The order of the levels of the field of an exponential charge

In the continuum in three dimensions, H = −½∇² + V(r) in atomic units, with V(r) = −1/r + (1/r + 1)e^(−2r). A level's label starts with its number of radial nodes plus ℓ + 1. In what order do the lowest levels come, and how short a proof does each step have?

Bounds are rounded outwards (lower ones down, upper ones up), and each staircase's heights away from the curve that it bounds, sometimes with an extra margin. Gaps between levels come from the printed numbers.

At a fixed energy ε, w = √r times the radial function obeys w″ = Qw in the variable ln r, with Q = (ℓ + ½)² + 2r²(V − ε). By Sturm's theorem its zeros count the sector's levels below ε, and raising Q can only remove zeros. So a staircase above Q can prove that one level is below ε, and a staircase below Q that the next is above. The table lists consecutive levels from a validated integration, with the running number of states, not counting spin. It then gives the gap to the next level, between the middles of their intervals and relative to the lower one's binding energy, a separating ε, and the fewest steps found for the two staircases, with at most 60 each and round radii.

level | E between | states | gap | ε | steps
1s | −0.2928 and −0.2927 | 1 | 59% | −0.17 | 5 + 3
2p | −0.1193 and −0.1192 | 4 | 20% | −0.107 | 13 + 19
2s | −0.09576 and −0.09575 | 5 | 42% | −0.068 | 8 + 3
3d | −0.05548 and −0.05547 | 10 | 3.2% | – | none found
3p | −0.05370 and −0.05369 | 13 | 13% | −0.05 | 27 + 35
3s | −0.04646 and −0.04645 | 14 | 33% | −0.036 | 11 + 3
4f | −0.0312494 and −0.0312493 | 21 | 0.15% | – | none found
4d | −0.0312025 and −0.0312024 | 26 | 2.4% | – | none found
4p | −0.030444 and −0.030443 | 29 | – | – | –

Two of these pairs of staircases are written out below. On a step of height ±k², let a be k times its length in ln r. Then y = w′/w becomes k(y + k tanh a)/(k + y tanh a) for +k², and k(y − k tan a)/(k + y tan a) for −k². A finite first step starts w at y = k, and the last step adds a zero if it's entered with y < −k. A wall is an infinitely high step, which starts w at zero or ends the count. Each row gives the radius where a step ends, its height (proved in interval arithmetic), a, the new y and the zeros so far. The proof itself uses unrounded a and y.

For 2p < −0.107, Q = 2.25 − 2r + 0.214r² + (2r + 2r²)e^(−2r), and a staircase above Q must give at least one zero:
r | height | a | y | zeros
1 | 2.26 | – | 1.503 | 0
1.5 | 1.01 | 0.4075 | 1.199 | 0
1.95 | 0.11 | 0.08702 | 0.9344 | 0
2.4 | −0.6 | 0.1608 | 0.6764 | 0
2.9 | −1.18 | 0.2056 | 0.3982 | 0
3.6 | −1.68 | 0.2803 | 0.02306 | 0
5.8 | −2.15 | 0.6993 | −1.194 | 0
6.9 | −1.36 | 0.2025 | −1.816 | 0
8 | −0.05 | 0.03308 | −2.493 | 0
9.4 | 2.36 | 0.2477 | −3.499 | 0
11.5 | 7.56 | 0.5544 | −5.887 | 0
16.5 | 27.52 | 1.894 | 12.04 | 1
∞ | wall | – | – | 1

For 2s > −0.107, Q = 0.25 − 2r + 0.214r² + (2r + 2r²)e^(−2r), and a staircase below Q must give at most one zero:
r | height | a | y | zeros
0.2 | 0.18 | – | 0.4243 | 0
0.37 | 0.02 | 0.08700 | 0.3464 | 0
0.51 | −0.16 | 0.1284 | 0.2651 | 0
0.64 | −0.36 | 0.1362 | 0.1724 | 0
0.77 | −0.58 | 0.1408 | 0.06244 | 0
0.92 | −0.85 | 0.1641 | −0.08922 | 0
1.1 | −1.18 | 0.1941 | −0.3077 | 0
1.3 | −1.55 | 0.2080 | −0.6019 | 0
1.55 | −1.98 | 0.2475 | −1.073 | 0
1.85 | −2.46 | 0.2775 | −1.888 | 0
2.3 | −3.07 | 0.3815 | −4.564 | 0
6.4 | −4.42 | 2.152 | −0.3159 | 1
7.3 | −3.79 | 0.2562 | −0.8624 | 1
8.2 | −2.95 | 0.1997 | −1.347 | 1
9 | −1.77 | 0.1238 | −1.731 | 1
10 | −0.42 | 0.06828 | −2.171 | 1
11.5 | 1.64 | 0.1790 | −2.779 | 1
14 | 5.55 | 0.4634 | −3.595 | 1
∞ | 14.19 | – | k ≈ 3.767 | 1

For 3s < −0.036, Q = 0.25 − 2r + 0.072r² + (2r + 2r²)e^(−2r), and a staircase above Q must give at least three zeros:
r | height | a | y | zeros
0.58 | 0.3 | – | 0.5477 | 0
0.94 | −0.3 | 0.2645 | 0.3143 | 0
1.45 | −1 | 0.4334 | −0.1297 | 0
2 | −2.1 | 0.4660 | −0.8990 | 0
4.9 | −3.2 | 1.603 | 3.291 | 1
7.2 | −7.8 | 1.075 | −0.5885 | 1
20.5 | −10.4 | 3.374 | −1.414 | 2
24.5 | −5.5 | 0.4180 | −3.355 | 2
29.5 | 4 | 0.3714 | −6.542 | 2
39 | 31.8 | 1.574 | 21.15 | 3
∞ | wall | – | – | 3

For 4f > −0.036, Q = 12.25 − 2r + 0.072r² + (2r + 2r²)e^(−2r), and a staircase below Q must give no zeros:
r | height | a | y | zeros
7.4 | 1.39 | – | 1.179 | 0
23.5 | −1.64 | 1.480 | −1.159 | 0
∞ | 5.01 | – | k ≈ 2.238 | 0